Limits on short-range order in an alloy on the square lattice

The infinite square lattice consists of the integer points (x, y), with metric R² = x² + y². A fraction θ of the sites hold solute atoms (n = 1), and the rest host atoms (n = 0). Each symmetry class of pairs has a mean P = ⟨nᵢnⱼ⟩ and a Warren–Cowley parameter α = (P − θ²)/(θ − θ²).

class | R² | example | pairs per site
1 | 1 | (0,0) to (1,0) | 2
3 | 4 | (0,0) to (2,0) | 2
4 | 5 | (0,0) to (2,1) | 4

Bound α₄ from both sides, over all arrangements with (θ, α₁, α₃) = (2/5, 0.6, 0.35), (1/2, −0.7, 0.4), (1/3, −0.05, 0.6), (1/2, −0.4, −0.2), (2/5, −0.1, −0.4), (2/5, −0.35, 0.05), (1/5, 0.5, 0), (1/6, 0.2, 0.4) or (1/3, −0.5, −0.4).

An inequality that holds in every state of a small cluster can be averaged over all the cluster's symmetry images. That makes it a linear constraint on the moments (θ, P₁, P₃, P₄) in any configuration, periodic or not. Below, a, b, c, … are the values on a cluster's sites, in order, and brackets give the classes of their pairs. Coexisting domains of periodic structures attain any weighted mean of their moments.

For (2/5, 0.6, 0.35), P = (4 + 6α)/25.
Trivially P₁ ≥ 0, so α₁ ≥ −2/3. Let I be solute atoms only where 2x + y ≡ 0 mod 4 (4-site cell), with moments (1/4, 0, 1/8, 1/8). Let II be solute atoms only where x + y ≡ 0 mod 2 (2-site √2×√2 cell), with moments (1/2, 0, 1/2, 0). The mixture (2/5) I + (3/5) II attains it.
On the pair a (0,0), b (1,0) [in class 1], L₁ = ⟨b(1−a)⟩ = θ − P₁ ≥ 0.
P₁ = θ − L₁ ≤ 2/5, so α₁ ≤ 1. Let III be the pure host, with moments (0, 0, 0, 0). Let IV be the pure solute, with moments (1, 1, 1, 1). The mixture (3/5) III + (2/5) IV attains it.

Now fix α₁ = 0.6, so that P₁ = 38/125.
On the straight row a (0,0), b (1,0), c (2,0) [ab, bc in class 1; ac in 3], the integer N = a−b+c has ⟨N⟩ = θ and ⟨N²⟩ = 3θ − 4P₁ + 2P₃, so N(N−1) ≥ 0 gives L₂ = θ − 2P₁ + P₃ ≥ 0.
P₃ = 2P₁ + L₂ − θ ≥ 26/125, so α₃ ≥ 1/5. Let V be solute atoms only where 4x − y ≡ 0, 1, 4, 5 mod 15 (15-site cell), with moments (4/15, 2/15, 0, 0). The mixture (9/125) III + (18/25) V + (26/125) IV attains it.
On (0,0), (2,0) [in class 3], L₃ = ⟨b(1−a)⟩ = θ − P₃ ≥ 0.
P₃ = θ − L₃ ≤ 2/5, so α₃ ≤ 1. The mixture (63/125) III + (24/125) II + (38/125) IV attains it.

Now fix α₃ = 0.35, so that P₁ = 38/125 and P₃ = 61/250.
On (0,0), (2,0), (0,1) [ac in 1; ab in 3; bc in 4], (b+c−a)(b+c−a−1) ≥ 0 gives L₄ = θ − P₁ − P₃ + P₄ ≥ 0.
P₄ = P₁ + P₃ + L₄ − θ ≥ 37/250, so α₄ ≥ −1/20. Let VI be solute atoms only where y ≡ 0, 1 mod 4 (4-site cell), with moments (1/2, 3/8, 1/4, 1/8). The mixture (27/100) III + (9/250) II + (78/125) VI + (7/100) IV attains it.
On (0,0), (2,0), (1,2) [ab in 3; ac, bc in 4], (a+b−c)(a+b−c−1) ≥ 0 gives L₅ = θ + P₃ − 2P₄ ≥ 0.
P₄ = (θ + P₃ − L₅)/2 ≤ 161/500, so α₄ ≤ 27/40. Let VII be solute atoms only where x − y ≡ 0 mod 3 (3-site cell), with moments (1/3, 0, 0, 1/6). Let VIII be solute atoms only where x − y ≡ 0, 1 mod 4 (4-site cell), with moments (1/2, 1/4, 0, 1/4). The mixture (51/125) III + (27/250) VII + (6/25) VIII + (61/250) IV attains it. These bounds on α₄ span 44% of a lone pair's range, −2/3 to 1.

For (1/2, −0.7, 0.4), P = (1 + α)/4, so P₁ = 3/40 and P₃ = 7/20.
On the sites of L₅, (a+b+c−1)(a+b+c−2) ≥ 0 gives L₆ = 1 − 3θ + P₃ + 2P₄ ≥ 0.
P₄ = (3θ + L₆ − 1 − P₃)/2 ≥ 3/40, so α₄ ≥ −7/10. The mixture (7/10) II + (3/10) VIII attains it.
On the sites of L₄, (a−b+c)(a−b+c−1) ≥ 0 gives L₇ = θ + P₁ − P₃ − P₄ ≥ 0.
P₄ = θ + P₁ − P₃ − L₇ ≤ 9/40, so α₄ ≤ −1/10. Let IX be solute atoms only where 2x + y ≡ 0, 1 mod 4 (4-site cell), with moments (1/2, 1/8, 1/4, 3/8). The mixture (2/5) II + (3/5) IX attains it. These bounds on α₄ span 30% of a lone pair's range, −1 to 1. They rule out α₄ = 0.

For (1/3, −0.05, 0.6), P = (1 + 2α)/9, so P₁ = 1/10 and P₃ = 11/45.
P₄ = P₁ + P₃ + L₄ − θ ≥ 1/90, so α₄ ≥ −9/20. Let X be solute atoms only where y ≡ 0 mod 3 (3-site cell), with moments (1/3, 1/6, 1/6, 0). The mixture (1/5) III + (2/5) X + (14/45) II + (4/45) VI attains it.
P₄ = θ + P₁ − P₃ − L₇ ≤ 17/90, so α₄ ≤ 7/20. The mixture (7/18) III + (1/5) II + (16/45) IX + (1/18) IV attains it. These bounds on α₄ span 53% of a lone pair's range, −1/2 to 1.

For (1/2, −0.4, −0.2), P = (1 + α)/4, so P₁ = 3/20 and P₃ = 1/5.
P₄ = (3θ + L₆ − 1 − P₃)/2 ≥ 3/20, so α₄ ≥ −2/5. The mixture (2/5) II + (3/5) VIII attains it.
P₄ = (θ + P₃ − L₅)/2 ≤ 7/20, so α₄ ≤ 2/5. The mixture (4/5) IX + (1/5) VIII attains it. These bounds on α₄ span 40% of a lone pair's range, −1 to 1.

For (2/5, −0.1, −0.4), P = (4 + 6α)/25, so P₁ = 17/125 and P₃ = 8/125.
On a (−1,0), b (0,0), c (1,0), d (0,2) [ab, bc in 1; ac, bd in 3; ad, cd in 4], N = a+b+c+d has ⟨N⟩ = 4θ and ⟨N²⟩ = 4θ + 4P₁ + 4P₃ + 4P₄, so (N−1)(N−2) ≥ 0 gives L₈ = 1 − 4θ + 2P₁ + 2P₃ + 2P₄ ≥ 0.
P₄ = (4θ + L₈ − 1 − 2P₁ − 2P₃)/2 ≥ 1/10, so α₄ ≥ −1/4. Let XI be solute atoms only where x − y ≡ 0 mod 4 (4-site cell), with moments (1/4, 0, 0, 0). Let XII be solute atoms only where x − y ≡ 0, 1 mod 5 (5-site cell), with moments (2/5, 1/5, 0, 1/10). The mixture (32/125) XI + (9/25) XII + (16/125) II + (32/125) VIII attains it.
P₄ = (θ + P₃ − L₅)/2 ≤ 29/125, so α₄ ≤ 3/10. The mixture (9/125) III + (72/125) VII + (36/125) VIII + (8/125) IV attains it. These bounds on α₄ span 33% of a lone pair's range, −2/3 to 1.

For (2/5, −0.35, 0.05), P = (4 + 6α)/25, so P₁ = 19/250 and P₃ = 43/250.
P₄ = (4θ + L₈ − 1 − 2P₁ − 2P₃)/2 ≥ 13/250, so α₄ ≥ −9/20. The mixture (38/125) XI + (6/25) XII + (43/125) II + (14/125) VIII attains it.
On a (−1,−1), b (0,0), c (1,0), d (0,1) [bc, bd in 1; ab, cd in a further class 2, with R² = 2; ac, ad in 4], N = b+c+d−a has ⟨N⟩ = 2θ and ⟨N²⟩ = 4θ + 4P₁ − 4P₄, so N(N−1) ≥ 0 gives L₉ = θ + 2P₁ − 2P₄ ≥ 0.
P₄ = (θ + 2P₁ − L₉)/2 ≤ 69/250, so α₄ ≤ 29/60. The mixture (8/125) III + (4/25) I + (21/125) VII + (76/125) IX attains it. These bounds on α₄ span 56% of a lone pair's range, −2/3 to 1.

For (1/5, 0.5, 0), P = (1 + 4α)/25, so P₁ = 3/25 and P₃ = 1/25.
On the sites of L₉, N = a−b+c+d has ⟨N⟩ = 2θ and ⟨N²⟩ = 4θ − 4P₁ + 4P₄, so N(N−1) ≥ 0 gives L₁₀ = θ − 2P₁ + 2P₄ ≥ 0.
P₄ = (2P₁ + L₁₀ − θ)/2 ≥ 1/50, so α₄ ≥ −1/8. The mixture (39/100) III + (9/20) V + (4/25) VI attains it.
P₄ = (θ + P₃ − L₅)/2 ≤ 3/25, so α₄ ≤ 1/2. The mixture (16/25) III + (8/25) VIII + (1/25) IV attains it. These bounds on α₄ span 50% of a lone pair's range, −1/4 to 1.

For (1/6, 0.2, 0.4), P = (1 + 5α)/36, so P₁ = 1/18 and P₃ = 1/12.
Trivially P₄ ≥ 0, so α₄ ≥ −1/5. The mixture (37/72) III + (5/24) V + (1/6) X + (1/9) II attains it.
P₄ = (θ + P₃ − L₅)/2 ≤ 1/8, so α₄ ≤ 7/10. The mixture (2/3) III + (1/12) VII + (2/9) IX + (1/36) IV attains it. These bounds on α₄ span 75% of a lone pair's range, −1/5 to 1.

For (1/3, −0.5, −0.4), P = (1 + 2α)/9, so P₁ = 0 and P₃ = 1/45.
P₄ = (4θ + L₈ − 1 − 2P₁ − 2P₃)/2 ≥ 13/90, so α₄ ≥ 3/20. The mixture (4/45) XI + (13/15) VII + (2/45) II attains it.
On a (0,0), b (1,0), c (0,1), d (1,1), e (2,1), f (1,2), g (2,2), add these lines, whose means follow the arrows:
  a + g − 2d → 0
  4(ab + ac + eg + fg) + 3(bd + cd + de + df) → 28P₁
  −2(bf + ce) → −4P₃
  −3(ae + af + bg + cg) → −12P₄
  3(bc + ef) − (ad + dg) − 2(be + cf) → 0, in class 2
Over 2⁷ states the least sum is −2, so L₁₁ = 1 + 14P₁ − 2P₃ − 6P₄ ≥ 0.
P₄ = (1 + 14P₁ − 2P₃ − L₁₁)/6 ≤ 43/270, so α₄ ≤ 13/60. The mixture (8/135) I + (41/45) VII + (4/135) II attains it. These bounds on α₄ span 4.4% of a lone pair's range, −1/2 to 1. They rule out α₄ = 0.

The searches whose results were kept took 0.1 s, with candidate clusters and inequalities already listed.